The lowest [3,1]D level of four electrons on a many-valley donor of charge 6, by projecting the repulsion

In an isotropic effective-mass model, four electrons with spin and valley labels are bound to a fixed charge Z = 6. In the continuum and in effective hartree, H = Σᵢ(pᵢ²/2 − 6/rᵢ) + Σᵢ<ⱼ 1/rᵢⱼ. The sector [3,1]D has an orbital function of Young symmetry [3,1] (three electrons can share an orbital, but not four), L = 2 and even parity, with multiplets at E₁ ≤ E₂ ≤ …. Enclose E₁.

Bounds and ranges are rounded outwards (lower ends down, upper ends up), with the blocks' levels rounded down. The shares kept and each step's gap come from the printed numbers.

Without repulsion the orbitals lie at −18/n², and [3,1]D begins with 1s³3d at −56; 1s³4d at −55.125. So E₁ ≥ −56. As Z → ∞ the lowest level becomes 1s³3d. The hydrogenic Slater integrals of 1s³3d, in units of Z, are F⁰ = 5/8 for 1s²; F⁰ = 1819/16384, G² = 81/65536 for 1s3d.

For a projector P on pair functions, Cauchy–Schwarz gives 1/r₁₂ ≥ P(P r₁₂ P)⁻¹P (Bazley). With a single function this replaces ⟨1/r₁₂⟩ by 1/⟨r₁₂⟩. At Z = 6 the six pairs of 1s³3d [3,1]D are:
pair | number | ⟨1/r₁₂⟩ | ⟨r₁₂⟩ | share kept
1s² [2]S | 3 | F⁰ = 3.750 | 0.3646 | 73%
1s3d [1,1]D | 2 | F⁰ − G²/5 = 0.6647 | 1.769 | 85%
1s3d [2]D | 1 | F⁰ + G²/5 = 0.6676 | 1.768 | 85%
Summed over pairs, that keeps 9.92 of a repulsion of 13.2.

Let P cover all pairs from 1s, 3d, so that an electron outside this set feels no repulsion. Lower all omitted orbitals of each l to the first of them, written for instance ≥4d (Fox). This comparison Hamiltonian splits into blocks. The inner block, with all four in the set, has seven states, starting at −46.076. The others have infinitely degenerate levels. Here are the lowest few, one for each symmetry of the core, which is named by its largest component:
1s³ [3]S + ≥4d: −45.772 − 18/16 ≥ −46.897
1s² [2]S + ≥2p, ≥2p: −33.258 − 18/4 − 18/4 ≥ −42.258
The first undercuts −46.076, so E₁ ≥ −46.897.

Next we add hydrogenic shells or compact orbitals r^(l+j) exp(−12r), j = 0, 1, …, whose one-electron levels are also replaced by lower bounds. Compact (1,1) means one s and one p in all. At each step E₁ lies above the lesser of the two block columns, and below full CI in the same orbitals, all verified in interval arithmetic. Gaps are relative to 11.956, the best CI energy's rise above −56, and times leave out the integrals and the other moves.
step | added | states | inner block's lowest level | lowest other block | CI | gap | seconds | other moves tried, and their gaps
1 | 1s, 3d | 7 | −46.076 | [3]S + ≥4d at −46.897 | −42.753 | 35% | 0.07 | –
2 | compact (1,1) | 40 | −44.789 | [3]S + ≥4d at −45.606 | −43.048 | 21% | 0.05 | 4d–5d: 25%
3 | 4d–5d | 467 | −44.989 | [3]S + ≥6d at −44.981 | −43.544 | 12% | 0.1 | compact (2,2,1): 14%
4 | compact (2,2,1) | 1968 | −44.460 | [3]S + ≥6d at −44.453 | −43.876 | 4.9% | 0.5 | 6d: 12%
5 | compact (3,3,2,1) | 8452 | −44.283 | [3]S + ≥6d at −44.275 | −43.999 | 2.4% | 2.0 | 6d: 4.9%; 4f: 4.9%
6 | compact (5,4,3,2) | 27990 | −44.215 | [3]S + ≥6d at −44.207 | −44.044 | 1.4% | 5.8 | 6d: 2.4%; 4f: 2.4%
7 | 4f | 37798 | −44.212 | [3]S + ≥6d at −44.207 | −44.044 | 1.4% | 7.1 | 6d: 1.4%
Step 3 moves the limiting block's ≥4d to ≥6d, worth 18(1/16 − 1/36) = 0.625, and the bound, now set by the inner block, gains 0.617. Thus −44.212 ≤ E₁ ≤ −44.044, from step 7.

These diagnostics are uncertified, and use unrounded values. The last CI state's repulsion of 10.7 comes mainly from the pair symmetries below. The fourth column is the share that the projection misses in each step's own CI state. The last is how far the lowest inner level, whichever state that then is, falls if this symmetry's repulsion is dropped.
symmetry | pairs | repulsion | missed at steps 1–7 | fall
[2]S | 3.00 | 9.66 | 27%, 6.6%, 6.6%, 2.9%, 2.0%, 1.6%, 1.6% | 10.3
[1,1]D | 2.00 | 0.664 | 15%, 15%, 0.64%, 0.67%, 0.67%, 0.65%, 0.40% | 0.901
[2]D | 1.00 | 0.333 | 15%, 15%, 0.67%, 0.72%, 0.69%, 0.67%, 0.42% | 0.397
In all 0.16 is missed, 97% of it in [2]S pairs, against a last gap of 0.168. Traces aside, the CI state (in brackets, the inner block's) has 2.997 (2.997) s, 0.003 (0.002) p and 1.000 (1.000) d electrons, and in unscreened orbitals it includes 52% (50%) 1s³4d, 42% (44%) 1s³3d and 1.8% (1.7%) 1s³5d.

The [3,1]D continuum starts at the lowest [3]S level of three electrons, which a separate calculation puts in [−43.56, −43.55]. So E₁ is bound by 0.48 to 0.67. With the inner block's next level in place of its lowest, the best step gives only E₂ ≥ −44.207, which proves no gap above E₁.

Beyond first order, Δ = E₁ + (14/9)Z² − 2.20782Z lies in [−1.459, −1.290]. Projection and CI at other charges give:
Z = 4 (1s, 2p, 3d–7d + 14 compact): E₁ in [−17.510, −17.345], Δ in [−1.453, −1.287]
Z = 10 (1s, 3d–5d + 14 compact): E₁ in [−135.121, −134.754], Δ in [−1.644, −1.276]